An electron and a repulsive charge in a hard sphere with a rhombic field and a magnetic field

In atomic units and without spin, H = ½(p + A)² + 1/r + 20(x² − y²), with A = 5(−y, x, 0), in the continuum ball r < 1, with ψ = 0 at its wall. Enclose E, the lowest level with L_z ≡ 0 mod 2 and odd parity in z. Levels are counted within that sector.

Bounds are rounded outwards (lower ones and floors down, upper ones up). Gaps come from the printed numbers.

Split off U = 20(x² − y²) + 12.5(x² + y²), which is at least −20 in the ball. The rest, including 5L_z, separates, and local energies bound its first levels:
level | orbital (m) | at least | with U = −20
1 | 2p (0) | 11.92 | −8.08
2 | 4f (−2) | 15.92 | −4.08
3 | 6h (−4) | 25.15 | 5.15
4 | 4f (0) | 25.92 | 5.92
5 | 3p (0) | 32.17 | 12.17
6 | 6h (−2) | 35.15 | 15.15
7 | 4f (2) | 35.92 | 15.92
8 | 8k (−6) | 39.26 | 19.26
9 | 6h (0) | 45.15 | 25.15

Try f = r(1 − r)Y(1, 0), where Y(ℓ, m) are normalized spherical harmonics with Condon–Shortley signs.
  (x² − y²)Y(1, 0) = r²[(√70/35)Y(3, 2) + (√70/35)Y(3, −2)], and ⟨r²⟩ = 5/12.
  (x² + y²)Y(1, 0) = r²[(2/5)Y(1, 0) − (2√21/35)Y(3, 0)], and ⟨r²⟩ = 5/12.
With ⟨½p²⟩ = 21/2 and ⟨1/r⟩ = 7/4, E ≤ 10.5 + 1.75 + 25/12 ≤ 14.34, and the variance is 46.58. Temple's bound E ≥ ⟨H⟩ − variance/(ρ − ⟨H⟩) needs a floor ρ under level 2 but above ⟨H⟩, and −4.08 is too low.

To raise it, replace U by sU − 20(1 − s), so that every level rises with s. A floor ρ for one level then stays valid at larger s. There, each negative root of (H − ρ)v = μ(H − ρ)²v in a basis gives a floor ρ + 1/μ for one of the levels below (Lehmann). With 280 polynomials, and each s chosen beforehand from their Ritz values:
s | floor used | new floors, from level 1 | seconds, given the matrices
0.2 | 25.15 for level 9 | −3.74, 0.69, 10.19, 10.50, 16.50, 19.90, 20.76, 24.48 | 0.02
0.3 | 24.48 for level 8 | −1.60, 3.03, 12.67, 12.78, 18.65, 22.25, 23.19 | 0.02
0.45 | 22.25 for level 6 | 1.58, 6.49, 16.12, 16.42, 21.86 | 0.02
0.65 | 21.86 for level 5 | 5.77, 11.01, 20.58, 21.30 | 0.02
1 | 20.58 for level 3 | 13.02, 18.70 | 0.02
With ρ = 18.70 as the floor for level 2, the single function f gives about 14.333 − 46.58/4.367, so E ≥ 3. Four orthogonal functions, each normalized, do better:
function | row of H | row of H² | coefficient
r(1 − r)Y(1, 0) | 14.333, 3.098, 2.202, 0 | 252.02, 271.00, 96.04, 42.97 | 15
r(1 − r)(r − 5/8)Y(1, 0) | 3.098, 36.927, 1.706, 1.639 | 271.00, 1927.18, 143.89, 222.28 | −2
r³(1 − r)Y(3, −2) | 2.202, 1.706, 23.683, 12.619 | 96.04, 143.89, 1005.59, 2110.64 | −4
r³(1 − r)(r − 3/4)Y(3, −2) | 0, 1.639, 12.619, 62.958 | 42.97, 222.28, 2110.64, 8198.30 | 1
That mixture has ⟨H⟩ ≈ 3284.187/246 ≈ 13.350, ⟨H²⟩ ≈ 46733.26/246 ≈ 189.97 and variance 11.7, so 11.1 ≤ E ≤ 13.4.

Lehmann's lower bound is Temple's for the best mixture. Here it and Ritz's upper bound use polynomials in r, x, y and z that vanish at the wall, and Δ ≈ 5.68 is the distance to level 2.
degree | functions | Lehmann from 18.70 | Ritz | gap/Δ | seconds, given the matrices
2 | 1 | 3 | 15 | 2.1 | 0.003
3 | 2 | 10.7 | 14.0 | 0.58 | 0.002
4 | 6 | 12.2 | 13.3 | 0.19 | 0.003
5 | 10 | 12.96 | 13.09 | 0.023 | 0.003
6 | 19 | 12.990 | 13.050 | 0.011 | 0.004
8 | 44 | 13.0196 | 13.0217 | 3.7e-4 | 0.004
10 | 85 | 13.02035 | 13.02046 | 1.9e-5 | 0.007
12 | 146 | 13.0204343 | 13.0204387 | 7.7e-7 | 0.01
The first floor, −4.08, is below E itself.

The best function has ⟨x² − y²⟩ ≈ −0.0736 (f has 0) and ⟨x² + y²⟩ ≈ 0.162 (f has 0.167), and its largest weights are 0.9028 on Y(1, 0), 0.0876 on Y(3, −2), 0.0047 on Y(3, 2), 0.0038 on Y(5, −4) and 8.8e-4 on Y(3, 0) (uncertified).

Scaling the applied fields:
factor | steps in s | level 2's floor before | after | lower | upper
0.1 | 1 | 22.92 | 23.63 | 11.9399 | 11.9400
0.3 | 2 | 16.92 | 22.17 | 12.0452 | 12.0453
0.7 | 4 | 4.92 | 20.19 | 12.5251 | 12.5252
1 | 5 | −4.08 | 18.70 | 13.0204 | 13.0205
At factor 1.3 no bound was found.